Pairing of 102 active spin-½ atoms in shells of an isotropic three-dimensional trap: quasi-spin bounds

Above one frozen level, the model keeps five levels at ε = 0, 1, 2, 3, 4 (in model units), with room for Ω = 3, 6, 10, 15, 21 time-reversed pairs. All 102 spin-½ atoms are paired (seniority 0). With p_j pairs in level j, and S₊ = Σ S_j₊ creating a pair in any state,
H = 2 p₂ + 4 p₃ + 6 p₄ + 8 p₅ − G S₊S₋, G = 0.08.
Bound the lowest energy E in this sector.

Bounds are rounded outwards (lower ones down, upper ones up), and the terms that go into them to the safe side. Gaps come from the printed numbers, unless stated otherwise.

The levels are quasi-spins 3/2, 3, 5, 15/2, 21/2, with S_j₊S_j₋ = p_j(Ω_j − p_j + 1). The Fermi sea p = (3, 6, 10, 15, 17) gives E ≤ 278 − 0.08·(3·1 + 6·1 + 10·1 + 15·1 + 17·5) = 268.48. The total quasi-spin is ≤ 55/2, so its Casimir gives S₊S₋ ≤ 51·5 = 255 and E ≥ 278 − 0.08·255 = 257.6. The state φ that attains 255 fills each level to 51/55, and has energy (51/55)·310 − 20.4 ≤ 267.06.

Schur complement. The state φ draws 51 of 55 places without replacement, so its energy variance is (51·4/54)·[2068/55 − (310/55)²] ≤ 22.03. Orthogonal to φ the quasi-spin is ≤ 53/2, so S₊S₋ ≤ 50·4 and H ≥ 278 − 0.08·200 = 262. With φ's energy rounded down, the lower root of (267.054 − E)(262 − E) = 22.03 gives E ≥ 259.19.

Hole pairs as bosons. The full levels have Σ 2ε_jΩ_j = 310, and S₊S₋ = S₋S₊ + 47. Since Ω_j − p_j ≥ S_j₋S_j₊/Ω_j, Cauchy–Schwarz shows that each of the 4 missing pairs takes away at most z, for any z > 8 with G Σ Ω_j/(z − 2ε_j) ≤ 1. At z = 10.96 that sum is 0.08·(3/10.96 + 6/8.96 + 10/6.96 + 15/4.96 + 21/2.96) < 1, so E ≥ 310 − 3.76 − 4·10.96 ≥ 262.40.

Cauchy–Schwarz. Here the hole ordering S₊S₋ = S₋S₊ + 47 does better. With weights w = 0.0228, 0.0562, 0.1223, 0.2641, 0.5346 of sum 1, S₋S₊ ≤ Σ S_j₋S_j₊/w_j, so H ≥ Σ f_j(p_j) − 3.76 with convex f_j:
f₁ = −(0.08/0.0228)(p + 1)(3 − p), increments −3.51, 3.51, 10.53
f₂ = 2 p − (0.08/0.0562)(p + 1)(6 − p), increments −3.69, −0.85, 2.00, 4.85, 7.69, 10.54
f₃ = 4 p − (0.08/0.1223)(p + 1)(10 − p), increments −1.23, 0.08, 1.38, 2.69, …, 10.54
f₄ = 6 p − (0.08/0.2641)(p + 1)(15 − p), increments 2.06, 2.67, 3.27, 3.88, …, 10.54
f₅ = 8 p − (0.08/0.5346)(p + 1)(21 − p), increments 5.16, 5.46, 5.76, 6.05, …, 11.14
The 51 smallest increments end at 10.54 (next: 10.54) and give p = (3, 6, 10, 14, 18), so E ≥ 0 + 12 + 40 + 79.456 + 135.47 − 3.76 ≥ 263.166.

Barta. No off-diagonal element of H is positive, so E is at least the least local energy Hψ/ψ of any ψ > 0. With the amplitude Π x_j^p_j on each placement of the 51 pairs, Hψ/ψ = Σ 2ε_j p_j − G[51 + (Σ p_j/x_j)(Σ (Ω_j − p_j) x_j)]. For x = 1, 0.817, 0.635, 0.452, 0.27, the five lowest of the 69 fillings p and the highest are
(3, 6, 6, 15, 21): 294 − 0.08·(51 + 130.7564·2.54) ≥ 263.350
(3, 6, 10, 15, 17): 278 − 0.08·(51 + 122.2408·1.08) ≥ 263.358
(0, 5, 10, 15, 21): 308 − 0.08·(51 + 132.8317·3.817) ≥ 263.358
(3, 2, 10, 15, 21): 302 − 0.08·(51 + 132.1597·3.268) ≥ 263.368
(1, 4, 10, 15, 21): 306 − 0.08·(51 + 132.6077·3.634) ≥ 263.368
(1, 6, 10, 15, 19): 294 − 0.08·(51 + 127.6482·2.54) ≥ 263.981
So E ≥ 263.350.

The projected BCS state (S₁₊ + 0.81 S₂₊ + 0.62 S₃₊ + 0.44 S₄₊ + 0.26 S₅₊)⁵¹|0⟩/51! has a squared norm of about 3.51×10⁻³², the t⁵¹ coefficient of (1 + t)³ (1 + 0.6561 t)⁶ (1 + 0.3844 t)¹⁰ (1 + 0.1936 t)¹⁵ (1 + 0.0676 t)²¹. It has ⟨p⟩ ≈ 2.97, 5.91, 9.74, 14.2, 18.1 and, from unrounded values, Σ 2ε_j⟨p_j⟩ ≤ 281.3697 and ⟨S₊S₋⟩ ≥ 223.74525, so E ≤ 281.3697 − 0.08·223.74525 ≤ 263.4701. Barta's least and greatest local energies Hψ/ψ for a converged ψ > 0 (69 components, 10 ms) give 263.4697 ≤ E ≤ 263.4698, with ⟨p⟩ ≈ 2.97, 5.91, 9.74, 14.2, 18.1. That upper bound is a gain of 5.0102 on the sea, of which this projected state misses 0.0060%.

The column G = 0.08 gives the gap from each lower bound above to 263.4698, as a share of that gain. The other two use their own gains, and retuned, unrounded bounds.
method | G = 0.02 | G = 0.08 | G = 0.32 | time
Casimir | 670% | 117% | 24% | <1 ms
Schur | 954% | 85% | 2.8% | <1 ms
bosons | 79% | 21% | 11% | 0.1 s
Cauchy–Schwarz | 0.63% | 6.1% | 7.0% | 80 ms
Barta | 11% | 2.4% | 0.16% | 30 ms